Whole electrons as constraints: GaO as its bond stretches, (9e, 8o)

The bond length is set to r = 1.71, 2.9, 3.4 and 4.3 Å. At each point H is the Coulomb Hamiltonian of 9 electrons in the 8 active orbitals of a ²B₁ CASSCF/cc-pVDZ solution, with 15 inner orbitals (8 a₁, 1 a₂, 3 b₁, 3 b₂) kept full. The orbitals are instead those of ²A₁ at 1.71 Å. This finite model is defined by its integrals in double precision, and its lower bounds say nothing about the continuum.

The active orbitals are rotated to diagonalize their Löwdin population on one side of the bond, A (O), assigned to A if that exceeds ½, and made natural within each side. At 4.3 Å, A has orbitals 1, 2, 3, 4, 5 and 6 of these (C2v labels), where outer means beyond the valence shells:
1 (a₁): O 2sσ
2 (b₂): O 2pπ
3 (a₁): O 2pσ
4 (b₁): O 2pπ
5 (b₂): outer O pπ
6 (b₁): outer O pπ
7 (a₁): Ga 4sσ
8 (a₁): Ga 4pσ

E(r) is H's lowest doublet eigenvalue, in millihartree (mEh) from −1998.142 hartree, and the stretching energy is E(4.3 Å) − E(1.71 Å). Do the density-matrix lower bounds share out fractions of an electron, and what does it buy to forbid that?

Energy bounds are rounded outwards (lower ones down, upper ones up). The gaps and percentages that follow come from the printed numbers.

⟨H⟩ is linear in the one- and two-electron density matrices (the moments), so its minimum under conditions that every state obeys is a lower bound, here certified in interval arithmetic. The minimizing moments are called the optimum. With annihilators a, occupations n = a†a and their total N, ⟨B†B⟩ ≥ 0 for any linear combination B of monomials aa (D), a†a† (Q) or a†a (G). For aaa (T1) or a†aa (T2), the three-electron terms cancel in ⟨B†B + BB†⟩ ≥ 0. With S_z = S = 1/2, the sum rules are ⟨X(N↑ − 5)⟩ = ⟨X(N↓ − 4)⟩ = ⟨XS₊⟩ = 0 for X = 1 or a†a.

A count K, meaning a sum of occupations with integer coefficients, has integer eigenvalues, so ⟨(K − j)(K − j − 1)⟩ ≥ 0 for every whole j. This cut is linear in the moments. It says that if ⟨K⟩ has the fractional part f, then K's variance is at least f(1 − f), where G only asks for 0.

Full CI gives a numerically exact trial state Ψ, and a stretching energy of 141.558 mEh. Each lower bound below is followed by its gap to the trial energy, as a share of that. N_A counts the active electrons on A, and is listed by its mean and variance (rounded and uncertified). A ! marks a variance that no state could have.
r | E ≤ | N_A in Ψ | E ≥ by DQG | its N_A | E ≥ by DQG+T1+T2 | its N_A
1.71 Å | 0.281 | 5.973, 0.690 | −12.15 (8.8%) | 5.951, 0.659 | −0.526 (0.57%) | 5.972, 0.684
2.9 Å | 103.902 | 6.377, 0.288 | 91.57 (8.7%) | 6.375, 0.276 | 103.549 (0.25%) | 6.376, 0.288
3.4 Å | 130.760 | 6.144, 0.145 | 117.71 (9.2%) | 6.167, 0.142 | 130.355 (0.29%) | 6.146, 0.145
4.3 Å | 141.839 | 6.013, 0.017 | 128.95 (9.1%) | 6.025, 0.019 ! | 141.722 (0.083%) | 6.013, 0.017
So at 4.3 Å, DQG shares the charge between the sides as no state or mixture of states could. (A's number of orbitals is 6 at 4.3 Å but 4 at 1.71 Å, which shifts N_A between rows by itself.)

At 4.3 Å, Ψ has the leading weights |22110021⟩ 0.975, |22210020⟩ 0.014, |20112021⟩ 0.0034, |21101121⟩ 0.0020 (digits are occupations), and the mean occupations 2.00, 1.99, 1.01, 1.00, 0.01, 0.00, 2.00, 0.99. The DQG optimum has 1.99, 1.67, 1.02, 1.32, 0.01, 0.01, 1.99, 0.98. A search over coefficients 0 and ±1 now adds, at first one at a time, cuts that are violated by over 0.001 (n with no arrow counts both spins). Each line describes the optimum under the cuts above it, only the first few are shown, and a sum marked ≈ was taken before rounding. From DQG, each line's cut is the best of up to six tried, except an opening one for N_A.

From DQG, where E ≥ 128.95:
K = N_A = n₁ + n₂ + n₃ + n₄ + n₅ + n₆ has the mean 6.0254 and the variance 0.0190, below 0.0254×0.9746 = 0.0248 (in Ψ, 6.0132 and 0.0165). Imposing ⟨(K − 6)(K − 7)⟩ ≥ 0 gives E ≥ 129.01, with 0.5% of the gap closed.
K = n₂ + n₅ − n₆↑ has the mean 1.6719 and the variance 0.2118, below 0.6719×0.3281 = 0.2205 (in Ψ, 1.9969 and 0.0039). Imposing ⟨(K − 1)(K − 2)⟩ ≥ 0 gives E ≥ 129.23, with 2.2% of the gap closed so far.
K = n₂↑ + n₅↑ + n₇↑ − n₆↑ has the mean 1.9449 and the variance 0.0461, below 0.9449×0.0551 = 0.0521 (in Ψ, 1.9968 and 0.0041). Imposing ⟨(K − 1)(K − 2)⟩ ≥ 0 gives E ≥ 129.38, with 3.3% of the gap closed so far.
K = n₆↑ + n₇↑ + n₈↓ − n₂↑ − n₅↑ has the mean 0.7050 and the variance 0.2009, below 0.7050×0.2950 = 0.2080 (in Ψ, 0.6600 and 0.2299). Imposing ⟨K(K − 1)⟩ ≥ 0 gives E ≥ 129.45, with 3.9% of the gap closed so far.
K = n₂↑ + n₃↑ + n₅↑ + n₇↓ + n₈ has the mean 3.7667 and the variance 0.1711, below 0.7667×0.2333 = 0.1789 (in Ψ, 3.8095 and 0.1553). Imposing ⟨(K − 3)(K − 4)⟩ ≥ 0 gives E ≥ 129.55, with 4.7% of the gap closed so far.

At 2.9 Å, the orbitals are 1 [O 2sσ, a₁], 2 [O 2pπ, b₂], 3 [O 2pσ, a₁], 4 [O 2pπ, b₁], 5 [outer O pπ, b₂], 6 [outer O pπ, b₁], 7 [Ga 4sσ, a₁] and 8 [Ga 4pσ, a₁], with the first 6 on A. Ψ has the leading weights |22110021⟩ 0.561, |22210020⟩ 0.393, |22010022⟩ 0.022, |21211020⟩ 0.0043, and the mean occupations 2.00, 1.98, 1.38, 0.99, 0.02, 0.01, 2.00, 0.63. The DQG optimum has 1.99, 1.55, 1.36, 1.44, 0.02, 0.02, 1.99, 0.63.

From DQG, where E ≥ 91.57:
K = n₁↓ + n₄ + n₆ has the mean 2.4524 and the variance 0.2403, below 0.4524×0.5476 = 0.2477 (in Ψ, 1.9997 and 0.0022). Imposing ⟨(K − 2)(K − 3)⟩ ≥ 0 gives E ≥ 91.64, with 0.6% of the gap closed.
K = n₁↓ + n₂ + n₅ has the mean 2.5455 and the variance 0.2412, below 0.5455×0.4545 = 0.2479 (in Ψ, 2.9981 and 0.0029). Imposing ⟨(K − 2)(K − 3)⟩ ≥ 0 gives E ≥ 91.73, with 1.3% of the gap closed so far.
K = n₁↓ + n₃↓ + n₇↓ + n₈↓ − n₁↑ has the mean 1.9700 and the variance 0.0238, below 0.9700×0.0300 = 0.0291 (in Ψ, 1.9926 and 0.0104). Imposing ⟨(K − 1)(K − 2)⟩ ≥ 0 gives E ≥ 91.83, with 2.1% of the gap closed so far.
K = n₂↑ + n₅↑ − n₆↑ has the mean 0.9850 and the variance 0.0104, below 0.9850×0.0150 = 0.0148 (in Ψ, 0.9926 and 0.0090). Imposing ⟨K(K − 1)⟩ ≥ 0 gives E ≥ 92.04, with 3.8% of the gap closed so far.
K = n₅↑ + n₆↑ + n₇↓ − n₇↑ has the mean 0.0169 and the variance 0.0116, below 0.0169×0.9831 = 0.0166 (in Ψ, 0.0180 and 0.0208). Imposing ⟨K(K − 1)⟩ ≥ 0 gives E ≥ 92.12, with 4.5% of the gap closed so far.

The lower bounds after up to 62 such cuts each (at most 12 a round), with the share of each gap that the cut for N_A alone closes, and that all of them close (– if the search found none violated by over 0.001 at the start, or there was no gap):
r | DQG and cuts | N_A alone | all cuts | DQG+T1+T2 and cuts | N_A alone | all cuts
1.71 Å | −12.00 (8.7%) | – | 1.2% | −0.526 (0.57%) | – | –
2.9 Å | 92.59 (8.0%) | – | 8.3% | 103.549 (0.25%) | – | –
3.4 Å | 119.25 (8.1%) | – | 12% | 130.355 (0.29%) | – | –
4.3 Å | 130.69 (7.9%) | 0.5% (E ≥ 129.01) | 13% | 141.722 (0.083%) | – | –

At 4.3 Å, DQG with cuts (42 s, the whole search included) is still looser than DQG+T1+T2 without (19 s). In this orbital space the stretching energy is at least 128.95 − 0.281 = 128.669 mEh by DQG, and at least 141.722 − 0.281 = 141.441 by DQG+T1+T2.